The fourth electron miniband of a nonpolar ZnO/MgZnO superlattice with eight layers in 13.8 nm

At zero in-plane momentum, an electron's envelope u(z) has H = −(d/dz) p (d/dz) + V, with p = (38.1/m) meV nm² for a relative mass m. These model layers repeat without end:

layer | material | d (nm) | V (meV) | m
1 | Mg0.3Zn0.7O | 1.2 | 420 | 0.3
2 | ZnO | 3 | 0 | 0.24
3 | Mg0.1Zn0.9O | 1 | 140 | 0.26
4 | Mg0.3Zn0.7O | 0.5 | 420 | 0.3
5 | Mg0.1Zn0.9O | 3 | 140 | 0.26
6 | Mg0.3Zn0.7O | 0.8 | 420 | 0.3
7 | ZnO | 3.5 | 0 | 0.24
8 | Mg0.1Zn0.9O | 0.8 | 140 | 0.26

Enclose miniband 4 for all Bloch vectors, in meV.

All bounds are rounded outwards (lower ones down, upper ones up). Widths, gaps and percentages come from the printed bounds.

A free (Neumann) cut lets u jump, so it can only lower the levels. A hard (Dirichlet) one forces u = 0, and can only raise them. Neither leaves any dependence on the Bloch vector. Cutting all eight interfaces leaves boxes with levels V + p(jπ/d)², from j = 0 if free and j = 1 if hard. Here p ≈ 127.0, 158.8, 146.54, 127.0, 146.54, 127.0, 158.8, 146.54 and pπ²/d² ≈ 870.4, 174.1, 1446, 5014, 160.7, 1958, 127.9, 2260. Rounded outwards, the free levels start 0, 0, 127, 140, 140 and the hard ones 128, 175, 301, 512, 697.

Cutting through the middles of layers 1, 4 and 6 leaves three wells.

between layers | lowest free levels ≥ | lowest hard levels ≤
1 and 4 | 59.9, 215.2 | 77.3, 300.9
4 and 6 | 178.0, 334.7 | 246.4, 566.5
6 and 1 | 48.8, 190.1, 391.3 | 65.1, 254.1, 545.7

Sorted, these put miniband 4 in [190.1, 254.1] and miniband 5 above 215.2, which doesn't separate them.

Each level is certified by a count. A layer's solution with end values u and w gives ⟨H − E⟩ = a(u² + w²) − 2buw, where q = √(|E − V|/p), a = pq cot qd and b = pq/sin qd (hyperbolic if E < V). Adding these forms gives an exact Schur complement, a cyclic matrix in which neighbouring interfaces couple by −b (the last by +b if u is antiperiodic). So the levels below E number Σ ⌊qd/π⌋, over layers with E > V, plus that matrix's negative pivots (Wittrick–Williams).

By Floquet theory the bottom of miniband 4 is the fourth antiperiodic level. At E = 214.8, with p and q unrounded in the later columns:

layer | E − V | q | qd | a | b
1 | −205.2 | 1.2711 | 1.525 | 177.471 | 73.727
2 | 214.8 | 1.1632 | 3.490 | 508.951 | −541.416
3 | 74.8 | 0.7145 | 0.714 | 120.713 | 159.790
4 | −205.2 | 1.2711 | 0.636 | 287.313 | 237.673
5 | 74.8 | 0.7145 | 2.143 | −67.486 | 124.561
6 | −205.2 | 1.2711 | 1.017 | 210.034 | 134.365
7 | 214.8 | 1.1632 | 4.071 | 137.814 | −230.417
8 | 74.8 | 0.7145 | 0.572 | 162.778 | 193.540

From the interface before layer 1, the diagonal is 340.249, 686.422, 629.664, 408.026, 219.827, 142.548, 347.848, 300.592 and the corner entry 193.540. These rounded entries have pivots 340, 670, 192, 275, 14.7, −915, 368, 0.44, of the same signs as the exact ones, so the count is 2 + 1 = 3 and the bottom is above 214.8.

The top of miniband 4 is the fourth periodic level. At E = 229.1:

layer | E − V | q | qd | a | b
1 | −190.9 | 1.2260 | 1.471 | 173.042 | 75.494
2 | 229.1 | 1.2013 | 3.604 | 382.664 | −427.553
3 | 89.1 | 0.7798 | 0.780 | 115.560 | 162.514
4 | −190.9 | 1.2260 | 0.613 | 285.047 | 238.763
5 | 89.1 | 0.7798 | 2.339 | −110.466 | 158.932
6 | −190.9 | 1.2260 | 0.981 | 206.665 | 135.890
7 | 229.1 | 1.2013 | 4.205 | 106.124 | −218.247
8 | 89.1 | 0.7798 | 0.624 | 158.773 | 195.615

From the interface before layer 1, the diagonal is 331.815, 555.706, 498.224, 400.607, 174.581, 96.199, 312.789, 264.897 and the corner entry −195.615. These rounded entries have pivots 332, 539, 159, 234, −68.8, 464, 273, −0.30, of the same signs as the exact ones, so the count is 2 + 2 = 4 and the top is below 229.1.

Bisecting on the same count gives the levels for each choice of cut:

cut at | bottom ≥ | top ≤ | excess over the last row's width | time
every interface | 140 | 512 | 2527% | –
every barrier | 190.1 | 254.1 | 352% | 0.4 s
middle of layer 1 only | 214.7 | 230.8 | 14% | 71 ms on average
middle of layer 2 only | 195.0 | 244.8 | 252% | –
middle of layer 3 only | 214.2 | 232.5 | 29% | –
middle of layer 4 only | 214.8 | 243.0 | 99% | –
middle of layer 5 only | 195.4 | 246.5 | 261% | –
middle of layer 6 only | 196.8 | 239.3 | 200% | –
middle of layer 7 only | 201.2 | 243.9 | 202% | –
middle of layer 8 only | 208.7 | 254.6 | 224% | –
no cut | 214.88 | 229.04 | – | 56 ms

The free cut in layer 6 loses about 18 at the bottom. Adding γu² just after it and subtracting γu² just before it changes nothing in the uncut crystal, but makes the bound 211.09 at γ = 120, 214.87 at γ = 240 and 212.16 at γ = 480 meV nm. These γ are chosen from the uncut crystal's edge state, as about half, once and twice its p(du/dz)/u ≈ 242 there.

With no cut, the bottom is also at most 214.89 and the top at least 229.03, so the width lies in [14.14, 14.16]. Miniband 3 ends in [194.25, 194.26], so the gap below lies in [20.62, 20.64]. Miniband 5 starts in [256.82, 256.83], so the gap above lies in [27.78, 27.80].